15 + 7 unequal charges on the sphere S³ with the Coulomb repulsion 1/r

22 classical particles lie on the unit sphere in ℝ⁴: 15 of kind A with charge q = 1 and 7 of kind B with charge q = 2. A pair at chord distance r has the energy qq′ times 1/r. Enclose the lowest total energy E₀.

Bounds are rounded outwards (lower ones down, upper ones up). Unless stated otherwise, gaps come from the printed bounds, and shares of the gap are rounded so that they add up.

With t = x·y = 1 − r²/2, two unit charges have f(t) = 1/(2 − 2t)^(1/2). The zonal polynomials of S³ are P₁ = t, P₂ = (4t² − 1)/3, P₃ = 2t³ − t, P₄ = (16t⁴ − 12t² + 1)/5, … By the addition theorem, Σ_ij z_i z_j P_k(t_ij) ≥ 0 for any weights z.

First take z = q. Then any h = Σ c_k P_k ≤ f with c₁, c₂, … ≥ 0 gives E₀ ≥ [841c₀ − 43h(1)]/2, as Σq = 29 and Σq² = 43. That is the Delsarte–Yudin problem for M = 841/43 ≈ 19.558 equal particles. If their low multipoles vanished, a particle's partners would have Σ t^j = M⟨t^j⟩ − 1, with the uniform average ⟨t^j⟩, that is −1, 3.8895, −1, 1.4448, −1, … The best h of degree m touches f at the nodes t of their Gauss or Radau rule, with weights w, and proves 21.5 Σ w f. The table uses the unrounded t and w.
m | t (w) | f(t) | lower bound
1 | −0.054 (18.56) | 0.6888 | 274.8
2 | −1 (3.48), 0.165 (15.08) | 0.5000, 0.7736 | 288.19
3 | −0.560 (8.28), 0.354 (10.28) | 0.5661, 0.8799 | 295.20
4 | −1 (0.96), −0.415 (8.72), 0.402 (8.88) | 0.5000, 0.5945, 0.9143 | 296.357

A single h touches f at the same t for all pairs, whatever their charges. Instead give pairs of the kinds a and b their own h_ab = c_ab + Σ G_k[a, b] P_k ≤ f. If the matrices G_k are positive semidefinite, each multipole term T_k = ½ Σ_ij q_i q_j G_k[a_i, a_j] P_k(t_ij) is nonnegative, and E is a constant plus Σ_pairs qq′(f − h_ab) + Σ T_k. A certificate of degree 4, checked in interval arithmetic, is
h_AA = 0.80108 + 0.5189 P₁ + 0.3406 P₂ + 0.1895 P₃ + 0.0667 P₄
h_AB = 0.79483 + 0.49 P₁ + 0.2964 P₂ + 0.1411 P₃ + 0.0397 P₄
h_BB = 0.78689 + 0.4628 P₁ + 0.258 P₂ + 0.1058 P₃ + 0.0237 P₄
The G_k pass an exact positivity test, with determinants 4.7×10⁻⁵, 2.2×10⁻⁵, 0.00014, 4.7×10⁻⁶. The constant is qq′c_ab for each pair, less ½q² Σ_k G_k[a, a] for each particle:
E₀ ≥ 105 × 0.80108 + 210 × 0.79483 + 84 × 0.78689 − 7.5 × 1.1157 − 14 × 0.8503 = 296.85451.

Semidefinite programs give the best certificates. The middle columns are the dual optimum's nearest shell with at least 0.05 partners, as t (partners), and are uncertified.
degree | A around A | A around B | B around B | lower bound | seconds
1 | −0.019 (14) | −0.056 (15) | −0.093 (6) | 274.8 | 0.08
2 | 0.219 (11.82) | 0.161 (11.55) | 0.1 (5.3) | 288.33 | 0.1
4 | 0.52 (5.76) | 0.389 (7.5) | 0.254 (3.43) | 296.867 | 0.2
5 | 0.536 (5.34) | 0.402 (7.07) | 0.254 (3.6) | 297.089 | 0.2
6 | 0.528 (5.25) | 0.407 (7.32) | 0.265 (3.2) | 297.111 | 0.2
10 | 0.531 (5.18) | 0.405 (7.4) | 0.274 (3.08) | 297.123 | 0.4
18 | 0.531 (5.17) | 0.405 (7.4) | 0.274 (3.08) | 297.123 | 0.6

The best of 800 numerical descents has its nearest pairs in these ranges (up to four in a row).
pairs | t (partners) | energy of all such pairs
A around A | 0.59 to 0.5 (3.73), 0.43 (0.4), 0.33 (0.4), 0.22 to 0.17 (1.2) | 79.4820
A around B | 0.5 to 0.36 (7.43), −0.31 to −0.51 (7.29), −0.61 (0.14), −1 (0.14) | 159.3814
B around B | 0.3 to 0.27 (2.57), −0.3 to −0.32 (2.57), −1 (0.86) | 58.4702
So 297.123 ≤ E₀ ≤ 297.334. Relative to the correlation energy (the 41.35 saved over random positions), the gap is 2.4% with a single h of degree 4, and with matrices 54% at degree 1, 22% at 2, 1.1% at 4, 0.59% at 5, 0.54% at 6, 0.51% at 10 and 0.51% at 18.

From unrounded values, the last gap comes from T₆ (27%), f − h on AA pairs (26%), f − h on AB pairs (12%), T₈ (8%) and other terms, each no larger (27% in all). In the degree-18 certificate, the top eigenvectors of G₁, G₂, …, times the charges, weight a B 1.86, 1.67, 1.38, 0.95, 0.29 times as much as an A, against the charge ratio 2.